O(6) quantum rotors on the kagome lattice

Each site of the infinite kagome lattice (corner-sharing triangles) has a unit vector n with 6 components, whose squared angular momentum L² has levels l(l + 4). A site has 4 neighbours.
H = ½ Σ L_i² − 30 Σ_⟨ij⟩ n_i·n_j.
Bound the ground-state energy per site, e.

Bounds are rounded outwards (lower ones down, upper ones up). Gaps come from the printed bounds.

Write the coupling as −60n·γn, where the matrix γ has 1/4 on bonds. Then −1 ≤ γ ≤ 1, and dropping L² gives e ≥ −60. Next give each bond the share |γ_ij| of its ends' kinetic energy. Its ground state is rotation invariant, and there it is |γ_ij| times the pendulum L² − 120 cos θ, with cos θ = n_i·n_j, which is tridiagonal on the zonal harmonics C_l, since cos θ C_l = ((l + 4)C_(l+1) + l C_(l−1))/(2l + 4). Its off-diagonal entries are negative, so putting any positive numbers in place of the C_l bounds it by the least ratio of a row's value to its C_l. Successive ratios C_l/C_(l−1) = 0.708, 0.621, 0.545, 0.479, 0.423, 0.375, 0.335, 0.311, 0.374, 1, 1, … give at least −85.36. The shares add up to ½ per site, so e ≥ −42.680.

Completing a square gives L_i² ≥ div F_i − F_i² for any tangent field F_i. For a matrix B = b(γ), let F_i be the part of (Bn)_i tangent to the sphere, and s = n_i·(Bn)_i. Then L_i² ≥ 5(B_ii − s) + s² − (Bn)_i², and s² − 5s ≥ −25/4. What is left of H is a quadratic form in unit vectors, which its extreme eigenvalue bounds, so
e ≥ (5/2) tr b − 25/8 − ½ max(b² + 120γ),
with the trace taken per site and the maximum over −1 ≤ γ ≤ 1. Closed walks give tr γ² = 4/4² = 1/4, tr γ³ = 4/4³ = 1/16, tr γ⁴ = 28/4⁴, tr γ⁵ = 60/4⁵ and tr γ⁶ = 264/4⁶, while tr γ = 0.
b = 8.45 − 7.1γ has tr b = 8.45 and b² + 120γ = 71.4025 + 0.01γ + 50.41γ² ≤ 121.823, so e ≥ −42.912.
b = 10.82 − 6.66γ − 3.57γ² has tr b = 9.9275 and b² + 120γ = 117.0724 − 24.1224γ − 32.8992γ² + 47.5524γ³ + 12.7449γ⁴ ≤ 120.355, so e ≥ −38.484.
b = 10.95 − 5.73γ − 2.98γ² − 1.79γ³ has tr b ≈ 10.09313 and b² + 120γ = 119.9025 − 5.487γ − 32.4291γ² − 5.0502γ³ + 29.3938γ⁴ + 10.6684γ⁵ + 3.2041γ⁶ ≤ 120.203, so e ≥ −37.994.
The spherical model's b = √(120 − 120γ) has tr b ≥ 10.4446 by Gauss quadrature, so e ≥ −37.014, which is the spin-wave energy less 25/8.

From above, independent rotors with |ψ|² = exp(κ cos θ) have ⟨cos θ⟩ = m(κ) = I₃(κ)/I₂(κ) and energy (5/8)κm − 60m². At κ = 20, m = 0.87993 and e ≤ −35.457. If |ψ|² is the distribution of the directions of correlated Gaussian vectors, the bound is only −33.292.

The table collects the lower bounds, by the degree of b. Gaps to −35.457 are relative to the best trial state's zero-point energy, −35.457 + 60 = 24.543.
method | e ≥ | gap | seconds
single bonds | −42.680 | 29% | –
degree 1 | −42.912 | 30% | 0.002
degree 2 | −38.484 | 12% | 0.003
degree 3 | −37.994 | 10% | 0.005
degree 5 | −37.281 | 7.4% | 0.01
degree 8 | −37.080 | 6.6% | 0.06
square root | −37.014 | 6.3% | 0.04
So −37.014 ≤ e ≤ −35.457. Second-order perturbation theory gives −(2 × 900)/30 ≈ −60.000, below the proved floor. Spin waves give −60 + 5/2 × 10.445 ≈ −33.89, above a trial state.

With the coupling scaled, and the better lower bound's gap relative to the size of the upper bound:
factor | e ≥ (bonds) | e ≥ (square root) | e ≤ | state | gap
1/8 | −2.63 | −1.40 | −0.96 | Gaussian | 46%
1/4 | −7.33 | −5.07 | −4.19 | product | 21%
1/2 | −18.33 | −14.67 | −13.49 | product | 8.7%
2 | −94.70 | −86.20 | −84.10 | product | 2.5%
4 | −203.60 | −190.91 | −188.04 | product | 1.5%
16 | −885.00 | −858.68 | −853.26 | product | 0.64%